Moment bounds for a linear bridge between two t₂g⁴ ions

The cluster has eight orbitals and 12 electrons, with model parameters in eV:
- ion A: orbitals xz, yz and xy at ε = −7.8, with xz raised by 0.5; U = 4, J = 0.6
- ligand L: orbitals x and y at ε = 0; no interaction
- ion B: orbitals xz, yz and xy at ε = −7.8; U = 4, J = 0.6
Each atom has Σ εᵢnᵢ + U Σ nᵢ↑nᵢ↓, plus Kanamori's (U − 5J/2)nᵢnⱼ − 2J Sᵢ·Sⱼ + J(c†ᵢ↑c†ᵢ↓cⱼ↓cⱼ↑ + h.c.) for each pair of its orbitals. The hopping −t Σσ (c†ᵢσ cⱼσ + h.c.) has t = 0.9 for A(xz)–L(x), A(yz)–L(y), B(xz)–L(x) and B(yz)–L(y).

E(S) is this finite model's lowest energy with total spin S, measured from −29.5 eV, the rounded minimum without hopping. Do high-degree operators on single atoms or bilinears between atoms give the better lower bound?

Bounds are rounded outwards (lower ones down, upper ones up). Gaps and percentages come from the printed numbers, and those marked ≤ are rounded up.

Writing n(s) for n electrons with spin s, the interacting atoms have these lowest energies at and near their fillings:
- A: 3(1/2) at −14.681; 3(3/2) at −16.3; 4(0) at −13.566; 4(1) at −14.5; 5(1/2) at −10.5
- B: 3(1/2) at −15; 3(3/2) at −16.8; 4(0) at −13.8; 4(1) at −15; 5(1/2) at −11

Without hopping, a lowest state has 4(1) on A, 4(0) on L and 4(1) on B, at −14.5 − 15. With it, numerical eigenvectors give E(0) ≤ −0.8100, E(1) ≤ −0.7778 and E(2) ≤ −0.7187. For certified lower bounds we minimize ⟨H⟩ over symmetric moments that make ⟨X†Y⟩ positive semidefinite for X and Y in one list for the whole cluster, in a state annihilated by Σnᵢ − 12, by the total Sᶻ − S and S⁺, and by operators that lead to an impossible sector. The list always has 1, c, c† and the bilinears within each atom.

One route adds the bilinears between atoms, which gives the D, Q and G conditions. The other makes each interacting atom's density matrix positive, and adds the spin-½ parts of its cubic operators c†cc and quintic ones c†c†ccc, with adjoints, in which just one orbital, a hopping one, appears an odd number of times. For example, with A's orbitals numbered in order, the commutator of c₁↑ with that atom's energy is −7.3c₁↑ + 4n₁↓c₁↑ + 2.2n₂↑c₁↑ + 2.8n₂↓c₁↑ − 0.6S⁻₂c₁↓ + 0.6c†₁↓c₂↓c₂↑ + 2.2n₃↑c₁↑ + 2.8n₃↓c₁↑ − 0.6S⁻₃c₁↓ + 0.6c†₁↓c₃↓c₃↑. Spin dressing adds Sᶻc↑ + S⁻c↓, with an ion's spin and another atom's hopping electron.

constraints | moments for each S | seconds | E(0) ≥ | E(1) ≥ | E(2) ≥ | gap/|E(0)|
atomic density matrices | 182, 378, 378 | 0.8 | −1.482 | −1.112 | −0.7237 | 83%
those + cubic | 336, 686, 686 | 2.7 | −0.8694 | −0.8432 | −0.7193 | 7.3%
those + cubic + quintic | 1742, 3498, 3498 | 224 | −0.8470 | −0.8223 | −0.7190 | 4.6%
DQG | 280, 678, 678 | 2.0 | −0.8272 | −0.7797 | −0.7190 | 2.1%
DQG + atomic density matrices | 338, 798, 798 | 7.5 | −0.8272 | −0.7797 | −0.7190 | 2.1%
both routes | 1842, >3600, >3600 | 3.2 | −0.8252 | not solved | not solved | 1.9%
both + spin dressing | 2160, >3600, >3600 | 5.2 | −0.8160 | not solved | not solved | 0.74%

For the singlet, which hopping takes down to −0.810 eV, the atomic route leaves 2.2 times the gap that DQG does. The trial states put the triplet 32.2 meV above the singlet, and the table proves at least 30.3 meV. These are some uncertified optimal moments for S = 0, each rounded on its own, where a hop is Σσ (c†c + h.c.).

mean of | first row | with cubic | DQG | last row | trial state, symmetrized
electrons in A(xz) | 1.000 | 1.005 | 1.037 | 1.039 | 1.038
electrons in A(yz) | 1.078 | 1.105 | 1.058 | 1.054 | 1.052
electrons in A(xy) | 2.000 | 1.999 | 1.997 | 1.999 | 2.000
electrons in L(x) | 1.845 | 1.887 | 1.905 | 1.906 | 1.908
electrons in L(y) | 1.844 | 1.888 | 1.894 | 1.895 | 1.898
electrons in B(xz) | 1.155 | 1.028 | 1.061 | 1.056 | 1.054
electrons in B(yz) | 1.078 | 1.090 | 1.051 | 1.053 | 1.050
electrons in B(xy) | 2.000 | 1.999 | 1.996 | 1.998 | 2.000
spin squared on A | 1.902 | 1.809 | 1.860 | 1.866 | 1.869
spin squared on B | 1.708 | 1.817 | 1.847 | 1.853 | 1.857
hop A(xz)–L(x) | 0.788 | 0.514 | 0.449 | 0.440 | 0.433
hop A(yz)–L(y) | 0.759 | 0.504 | 0.487 | 0.482 | 0.475
hop L(x)–B(xz) | 0.724 | 0.520 | 0.477 | 0.472 | 0.466
hop L(y)–B(yz) | 0.759 | 0.510 | 0.488 | 0.481 | 0.474
spin product of A and B | −1.748 | −1.773 | −1.784 | −1.791 | −1.796

Scaling every hopping changes the comparison as follows.

S | factor | E(S) ≤ | with cubic | gap | DQG | gap
0 | 0.25 | −0.04931 | −0.0506 | 2.6% | −0.04943 | 0.24%
0 | 0.5 | −0.1983 | −0.2058 | 3.8% | −0.2000 | 0.86%
0 | 2 | −3.4072 | −3.688 | 8.2% | −3.4548 | 1.4%
0 | 4 | −11.8454 | −12.149 | 2.6% | −11.8682 | 0.19%
1 | 0.25 | −0.049175 | −0.05013 | 1.9% | −0.049183 | ≤0.02%
1 | 0.5 | −0.19622 | −0.2034 | 3.7% | −0.19635 | 0.066%
1 | 2 | −2.9573 | −3.334 | 13% | −2.9662 | 0.30%
1 | 4 | −9.3753 | −10.068 | 7.4% | −9.3827 | 0.079%
2 | 0.25 | −0.048896 | −0.048898 | ≤0.01% | −0.048899 | ≤0.01%
2 | 0.5 | −0.19192 | −0.19195 | ≤0.02% | −0.19196 | ≤0.03%
2 | 2 | −2.39898 | −2.4063 | 0.31% | −2.39953 | 0.023%
2 | 4 | −6.77008 | −6.8056 | 0.52% | −6.77045 | ≤0.01%